Slowest relaxation of a stirred mixture of 4 species

N particles react by
2A ⇌ A + C, k = 2 forward, 3 back
A + B ⇌ A + D, k = 1 forward, 1 back
A + C ⇌ A + D, k = 3 forward, 2 back
A + C ⇌ 2C, k = 2 forward, 3 back
A + D ⇌ 2D, k = 1 forward, 1 back
2B ⇌ 2C, k = 4 forward, 9 back
2C ⇌ 2D, k = 9 forward, 4 back
at rates k·nn′/N, or k·n(n − 1)/N for like reactants. Bound the master equation's least nonzero decay rate Δ, over all compositions, as N → ∞.

All bounds are rounded outwards (lower ones down, upper ones up). The percentage width comes from the printed bounds.

Write dp/dt = −Hp/N. Detailed balance holds at A:B:C:D = 3:3:2:3, so H is similar to a sum of positive terms hᵢⱼ, one for each pair of particles. Two particles: H = [[4,0,−3,0,0,0,0], [0,1,0,−1,0,0,0], [−4,0,8,−2,0,−6,0], [0,−1,−3,4,0,0,−2], [0,0,0,0,8,−18,0], [0,0,−2,0,−8,42,−8], [0,0,0,−1,0,−18,10]] on AA,AB,AC,AD,BB,CC,DD; and H = 0 on any other pair. So a pair term has norm at most 49.429.

Upper bounds. The fractions obey a′ = −2a² + ac − ad + 3c² + d², b′ = −ab + ad − 8b² + 18c², c′ = 2a² − 4ac + 2ad + 8b² − 39c² + 8d², d′ = ab + 3ac − 2ad + 18c² − 9d². Near an equilibrium, linear observables are eigenfunctions up to an error of order 1/√N, so each nonzero eigenvalue x of the linearized dynamics is at least Δ. Its matrix is minus the Jacobian. For example, by composition A:B:C:D,
3:3:2:3 has [[13,0,−15,−3], [0,51,−72,−3], [−10,−48,168,−54], [−3,−3,−81,60]]/11, x(121x³ − 3212x² + 17337x − 19602) = 0, so Δ ≤ 1.5496.

Lower bounds. H² sums products of pair terms that coincide (≥ 0), share one particle (T) or are disjoint (R ≥ 0). If T + tR ≥ κH for n particles and some fixed t, averaging over the n-subsets of N particles gives T + tR(n − 3)/(N − 3) ≥ κH(N − 2)/(n − 2). For large N the left side is at most H², so Δ ≥ κ/(n − 2).

Lower bounds on Δ as n grows. Knabe's version uses only the n-particle gap ε and the pair term's norm, and the other columns are κ/(n − 2):
n | largest matrix | gap ε of H ≥ | Knabe (ε − 49.429)/(n − 2) | t = 0 | t = 1 | t = 100 | seconds
3 | 19 | 1.271 | none | fails (≈ −6.8) | fails (≈ −6.8) | fails (≈ −6.8) | 0.02
4 | 35 | 1.933 | none | fails (≈ −2.9) | fails (≈ −2.1) | fails (≈ −0.52) | 0.02
5 | 56 | 3.598 | none | fails (≈ −1.3) | 0.0163 | 1.36 | 0.03
7 | 120 | 7.881 | none | fails (≈ −0.024) | 1.08 | 1.535 | 0.05
10 | 286 | 13.27 | none | 0.354 | 1.28 | 1.5413 | 0.4

So 1.5413 ≤ Δ ≤ 1.5496, a width of 0.54% of the upper bound. A worst state (uncertified) at n = 10, t = 100 has mean composition 32:26:17:25%, against 27:27:18:27% (100% in all before rounding) for the best equilibrium above.